BH₂⁶⁺ as an isosceles triangle with an apex of 150°, lowest π state: a two-sided bound from Temple's inequality, with the next level bounded by Sturmians

An electron moves around these fixed nuclei, with positions (x, y, z) in bohr:
  1: charge 5 at (−0.01, 0, 0)
  2: charge 1 at (0.35, 1.35, 0)
  3: charge 1 at (0.35, −1.35, 0)
E is the lowest level that is odd in z. In atomic units, without the constant repulsion between the nuclei, H = −∇²/2 + V, where V is the sum over the nuclei of −(charge)/(distance from the nucleus). The lowest such state is χ = z times a positive function, as it has no nodes beyond those that its symmetry forces. Since ∇²χ = 0, ∇²(χf) = χΔf, where Δf = ∇²f + 2∇χ·∇f/χ.
A variational calculation with many Gaussians gives E ≈ −4.4024 (computed). It guides the search, but the proof does not rely on it. The task is to bound E from both sides, without a basis set. Proved bounds are rounded outwards at each step, and the window comes from the printed bounds.

Let E₁ be the next level among states that are odd in z and even in y, as the lowest one is. On these states (H − E)(H − E₁) ≥ 0, as no level lies between. For a trial state with mean ⟨H⟩ < E₁ and variance σ² = ⟨H²⟩ − ⟨H⟩², that gives
  ⟨H⟩ − σ²/(E₁ − ⟨H⟩) ≤ E ≤ ⟨H⟩ (Temple's inequality).
E₁ may be replaced by a proved lower bound that is still above ⟨H⟩, but not by a variational estimate, which is too high. So first bound E₁ from below.

Let T = (k² − ∇²)/2. By the Birman–Schwinger principle, H has as many levels below −k²/2 as −kT⁻¹V has eigenvalues above k. For one nucleus of charge Z, that operator's eigenvalues are Z/n, and its eigenfunctions are the Sturmians of shell n, which are hydrogen-like orbitals that all have the exponent k. Keep the shells n ≤ N on each nucleus, and raise its other eigenvalues to Z/(N + 1). In the inner product ⟨f|T|g⟩, that gives
  −kT⁻¹V ≤ C + F,
where the number C is the sum of Z/(N + 1) over the nuclei, and F is the sum of Z(1/n − 1/(N + 1)) times the projection on each shell that is kept. F has finite rank, so its eigenvalues are those of a small matrix of the Sturmians' overlaps. These are polynomials times exponentials, such as (1 + kR) exp(−kR) for two 1s Sturmians a distance R apart. If C plus F's second largest eigenvalue on these states is at most k, then E₁ ≥ −k²/2. Each step tries one more shell on each group of nuclei, up to N = 3, and keeps the best if it gains enough. Here are the smallest such k, rounded up, as shells are added, where N is listed for the groups of nuclei {1} and {2, 3}:
  N | size of the matrix | C | k | F's two largest eigenvalues | −k²/2, rounded down
  2, 2 | 2 | 2.333 | 2.48 | 0.862, 0.143 | −3.08
  3, 2 | 4 | 1.917 | 2.38 | 1.282, 0.456 | −2.84 (kept)
  2, 3 | 5 | 2.167 | 2.39 | 0.936, 0.214 | −2.86
  3, 3 | 7 | 1.750 | 2.26 | 1.366, 0.502 | −2.56 (kept)
At k = 2.26, the condition was verified in interval arithmetic, which proves E₁ ≥ −2.56.

Terms that are alike share a coefficient, and are written as sums:
  Σ is over all the nuclei
  Σ_A is over nucleus 1
  Σ_B is over nuclei 2 and 3
  Σ_K is over the pairs (1, 2) and (1, 3), 1.4 apart
  Σ_L is over the pair (2, 3), 2.7 apart
Inside a sum, a is the electron's distance from the first nucleus and b from the second. So |∇a| = 1 and Δa = 4/a, and c = ∇a·∇b is the cosine of the angle between the directions to the two nuclei. Also r² = x² + y² + z².

Now take ψ = χP, with P a combination of Slater-like functions, so that Hψ = χ(VP − ΔP/2). The variance is the mean square of Hψ/ψ − ⟨H⟩, the deviation of the local energy. The tables of regions show where that is large, but do not steer the search. Each round scans a fixed list of functions, with exponents and constants sized from the variational calculation, skipping any that are nearly combinations of those in use. Of the candidates that do not raise ⟨H⟩ too far, it keeps the one that gives the least σ². The others shown are sampled afterwards, favouring a low σ² or ⟨H⟩ but leaving out near-ties with the one kept. These rounds are only computed, and the last state is then treated rigorously.

Using the computed E, draw an exponent at random near 0.9√(−2E), and round it. Start with equal orbitals on all the nuclei, P = Σ(exp(−2.6a)).
Then ⟨H⟩ ≈ −3.16 and σ² ≈ 6.4. Temple's correction is about 6.4/0.60 ≈ 11.

Round 1. The variance comes from these regions:
  region | probability | share of σ² | mean deviation there
  within 0.5 of nucleus 1 | 4% | 3% | −2.3
  within 0.5 of nucleus 2 or 3 | 6% | 63% | 7
  in between | 88% | 34% | −0.4
  over 2 from every nucleus | 2% | under 0.5% | −0.7
Some of the candidates have these Laplacians:
  f = Σ_B(exp(−2.6a)), Δf = Σ_B((6.76 − 10.4/a) exp(−2.6a)).
  f = Σ_L(exp(−1.3a − 1.3b)), Δf = Σ_L((−5.2/a − 5.2/b + 3.38(1 + c)) exp(−1.3a − 1.3b)).
  f = Σ_K(exp(−2.6a)/(1 + b)), Δf = Σ_K((−10.4/(a(1 + b)) + 6.76/(1 + b) − 4/(b(1 + b)²) + 5.2c/(1 + b)² + 2/(1 + b)³) exp(−2.6a)).
  f = Σ_K(exp(−2.6a)/(2 + b)), Δf = Σ_K((−10.4/(a(2 + b)) + 6.76/(2 + b) − 4/(b(2 + b)²) + 5.2c/(2 + b)² + 2/(2 + b)³) exp(−2.6a)).
  f = Σ_L((a − b)² exp(−1.3a − 1.3b)), Δf = Σ_L((8(a − b)/a − 5.2(a − b)²/a − 8(a − b)/b − 5.2(a − b)²/b + 4(1 − c) + 3.38(1 + c)(a − b)²) exp(−1.3a − 1.3b)).
With the coefficients that minimize σ² for each of the 90 candidates, the results include:
  function | its coefficient | ⟨H⟩ | σ²
  Σ_B(exp(−2.6a)) | −0.98 | −4.3957 | 0.0336
  Σ_L(exp(−1.3a − 1.3b)) | −160 | −3.6673 | 1.71
  Σ_K(exp(−2.6a)/(1 + b)) | 200 | −4.3896 | 0.0746
  Σ_K(exp(−2.6a)/(2 + b)) | 160 | −4.3968 | 0.0356
  Σ_L((a − b)² exp(−1.3a − 1.3b)) | −3.6 | −4.1504 | 2.40
Keep Σ_B(exp(−2.6a)). Rounded, P = Σ(exp(−2.6a)) − 0.98 Σ_B(exp(−2.6a)).
Then ⟨H⟩ ≈ −4.396 and σ² ≈ 0.034. Temple's correction is about 0.034/1.8 ≈ 0.019.

Round 2. The variance comes from these regions:
  region | probability | share of σ² | mean deviation there
  within 0.5 of nucleus 1 | 12% | 20% | 0.14
  within 0.5 of nucleus 2 or 3 | under 0.5% | 7% | 0.1
  in between | 86% | 67% | −0.03
  over 2 from every nucleus | 2% | 6% | 0.35
Some of the candidates have these Laplacians:
  f = Σ_K(exp(−2a − 2b)), Δf = Σ_K((−8/a − 8/b + 8 + 8c) exp(−2a − 2b)).
  f = Σ_A(a exp(−2.6a)), Δf = Σ_A((4/a − 15.6 + 6.76a) exp(−2.6a)).
  f = Σ_L(exp(−2a − 2b)), Δf = Σ_L((−8/a − 8/b + 8 + 8c) exp(−2a − 2b)).
  f = Σ_K(a exp(−2.6b)), Δf = Σ_K((4/a − 10.4a/b + 6.76a − 5.2c) exp(−2.6b)).
  f = Σ_K(exp(−1.3a − 1.3b)/(a + b)), Δf = Σ_K((−5.2/(a(a + b)) − 5.2/(b(a + b)) + 3.38(1 + c)/(a + b) − 4/(a(a + b)²) − 4/(b(a + b)²) + 5.2(1 + c)/(a + b)² + 4(1 + c)/(a + b)³) exp(−1.3a − 1.3b)).
With the coefficients that minimize σ² for each of the 88 candidates, the results include:
  function | its coefficient | ⟨H⟩ | σ²
  Σ_K(exp(−2a − 2b)) | 0.35 | −4.3997 | 0.0133
  Σ_A(a exp(−2.6a)) | 0.030 | −4.3944 | 0.0315
  Σ_L(exp(−2a − 2b)) | 4.4 | −4.3994 | 0.0122
  Σ_K(a exp(−2.6b)) | −0.031 | −4.3973 | 0.0247
  Σ_K(exp(−1.3a − 1.3b)/(a + b)) | 0.21 | −4.3996 | 0.0127
Keep Σ_L(exp(−2a − 2b)). Rounded, P = Σ(exp(−2.6a)) − Σ_B(exp(−2.6a)) + 4 Σ_L(exp(−2a − 2b)).
Then ⟨H⟩ ≈ −4.3993 and σ² ≈ 0.012. Temple's correction is about 0.012/1.8 ≈ 0.0067.

Round 3. The variance comes from these regions:
  region | probability | share of σ² | mean deviation there
  within 0.5 of nucleus 1 | 12% | 13% | −0.03
  within 0.5 of nucleus 2 or 3 | under 0.5% | 4% | 0.11
  in between | 87% | 73% | within ±0.005
  over 2 from every nucleus | 1% | 10% | 0.29
Some of the candidates have these Laplacians:
  f = Σ_L((a − b) exp(−2.6a) + (b − a) exp(−2.6b)), Δf = Σ_L((4/a − 4/b − 15.6 + 10.4b/a + 6.76a − 6.76b + 5.2c) exp(−2.6a) + (−4/a + 4/b − 15.6 + 10.4a/b − 6.76a + 6.76b + 5.2c) exp(−2.6b)).
  f = Σ_K(exp(−1.3a − 1.3b)), Δf = Σ_K((−5.2/a − 5.2/b + 3.38(1 + c)) exp(−1.3a − 1.3b)).
  f = Σ_A(a² exp(−10a)), Δf = Σ_A((10 − 80a + 100a²) exp(−10a)).
  f = x exp(−2.6√(0.5 + r²))/(0.5 + r²), Δf = (−18.2x/((0.5 + r²)√(0.5 + r²)) − 14x/(0.5 + r²)² + 6.76r²x/(0.5 + r²)² + 13r²x/((0.5 + r²)²√(0.5 + r²)) + 8r²x/(0.5 + r²)³) exp(−2.6√(0.5 + r²)).
With the coefficients that minimize σ² for each of the 87 candidates, the results include:
  function | its coefficient | ⟨H⟩ | σ²
  Σ_L((a − b) exp(−2.6a) + (b − a) exp(−2.6b)) | no gain (meaning under about 1%)
  Σ_K(exp(−1.3a − 1.3b)) | 0.033 | −4.3990 | 0.0117
  Σ_K(exp(−2.6a)/(2 + b)) | 1.1 | −4.4015 | 0.00634
  Σ_A(a² exp(−10a)) | 0.50 | −4.3995 | 0.0118
  x exp(−2.6√(0.5 + r²))/(0.5 + r²) | 0.043 | −4.3995 | 0.0117
Keep Σ_K(exp(−2.6a)/(2 + b)). Rounded, P = Σ(exp(−2.6a)) − Σ_B(exp(−2.6a)) + 6 Σ_L(exp(−2a − 2b)) + Σ_K(exp(−2.6a)/(2 + b)).
Then ⟨H⟩ ≈ −4.4015 and σ² ≈ 0.0064. Temple's correction is about 0.0064/1.8 ≈ 0.0036.
One more round finds a smaller σ², but it is below the search's preset floor on σ², so that state is not kept, and the search stops.

For the last state kept, integration with interval arithmetic on boxes, with separate bounds at the nuclei and far away, gives −4.40184 ≤ ⟨H⟩ ≤ −4.40123 and σ² ≤ 0.00646. Temple's correction is at most 0.00646/1.84 ≤ 0.00352, which proves −4.40536 ≤ E ≤ −4.40123, a window of 0.0041.